A separable force with a repulsive part

(a) An s wave u(r), with u(0) = 0, has the energy ∫u′² − g(∫Au)² + h(∫Bu)², where A = e^(−r), B = e^(−3r), g = 4 and h = 24. Enclose its lowest energy E₀.
(b) As in (a), with g = 20.
(c) As in (a), with g = 60.

Bounds are rounded outwards (lower ones down, upper ones up), and the test's values are rounded towards 1. Gaps and percentages come from the rounded numbers as printed.

(a) Dropping both positive terms, E₀ ≥ −g∫A² = −4(1/2) = −2. To keep the kinetic energy, let [·, ·] be the form of the inverse of κ² − d²/dr², so that [e^(−ar), e^(−br)] = 1/((a + b)(a + κ)(b + κ)). By Cauchy–Schwarz, E₀ ≥ −κ² exactly when g([A, A] − [A, B]²/(1/h + [B, B])) ≤ 1.

Without the repulsion, κ = 5/12 passes, as g[A, A] = 4(72/289) = 288/289 ≤ 1. So E₀ ≥ −25/144.

At κ = 7/25, [A, A] = 625/2048, [A, B] = 625/10496 and [B, B] = 625/40344. The test gives 4(625/2048 − (625/10496)²/(1153/20172)) ≤ 0.973, so E₀ ≥ −49/625.

At κ = 1/4, [A, A] = 8/25, [A, B] = 4/65 and [B, B] = 8/507. The test gives 4(8/25 − (4/65)²/(233/4056)) ≥ 1.016, so E₀ < −1/16.

So −0.0784 ≤ E₀ ≤ −0.0625, a gap of 23% of the binding energy. Numerically (uncertified) E₀ ≈ −0.06809. On the same scale the lower bounds −2.0000, −0.1737 and −0.0784 miss it by 2837%, 155% and 15%, and the upper by 8.2%.

(b) Dropping both positive terms, E₀ ≥ −g∫A² = −20(1/2) = −10.

Without the repulsion, κ = 7/3 passes, as g[A, A] = 20(9/200) = 9/10 ≤ 1. So E₀ ≥ −49/9.

At κ = 2, [A, A] = 1/18, [A, B] = 1/60 and [B, B] = 1/150. The test gives 20(1/18 − (1/60)²/(29/600)) ≤ 0.9962, so E₀ ≥ −4.

At κ = 15/8, [A, A] = 32/529, [A, B] = 16/897 and [B, B] = 32/4563. The test gives 20(32/529 − (16/897)²/(1777/36504)) ≥ 1.079, so E₀ < −225/64.

So −4.00 ≤ E₀ ≤ −3.51, a gap of 12% of the binding energy. Numerically (uncertified) E₀ ≈ −3.976. On the same scale the lower bounds −10.00, −5.45 and −4.00 miss it by 152%, 37% and 0.60%, and the upper by 12%.

(c) Dropping both positive terms, E₀ ≥ −g∫A² = −60(1/2) = −30.

Without the repulsion, κ = 5 passes, as g[A, A] = 60(1/72) = 5/6 ≤ 1. So E₀ ≥ −25.

At κ = 9/2, [A, A] = 2/121, [A, B] = 1/165 and [B, B] = 2/675. The test gives 60(2/121 − (1/165)²/(241/5400)) ≤ 0.943, so E₀ ≥ −81/4.

At κ = 4, [A, A] = 1/50, [A, B] = 1/140 and [B, B] = 1/294. The test gives 60(1/50 − (1/140)²/(53/1176)) ≥ 1.13, so E₀ < −16.

So −20.3 ≤ E₀ ≤ −16.0, a gap of 23% of the binding energy. Numerically (uncertified) E₀ ≈ −18.78. On the same scale the lower bounds −30.0, −25.0 and −20.3 miss it by 60%, 33% and 8.1%, and the upper by 15%.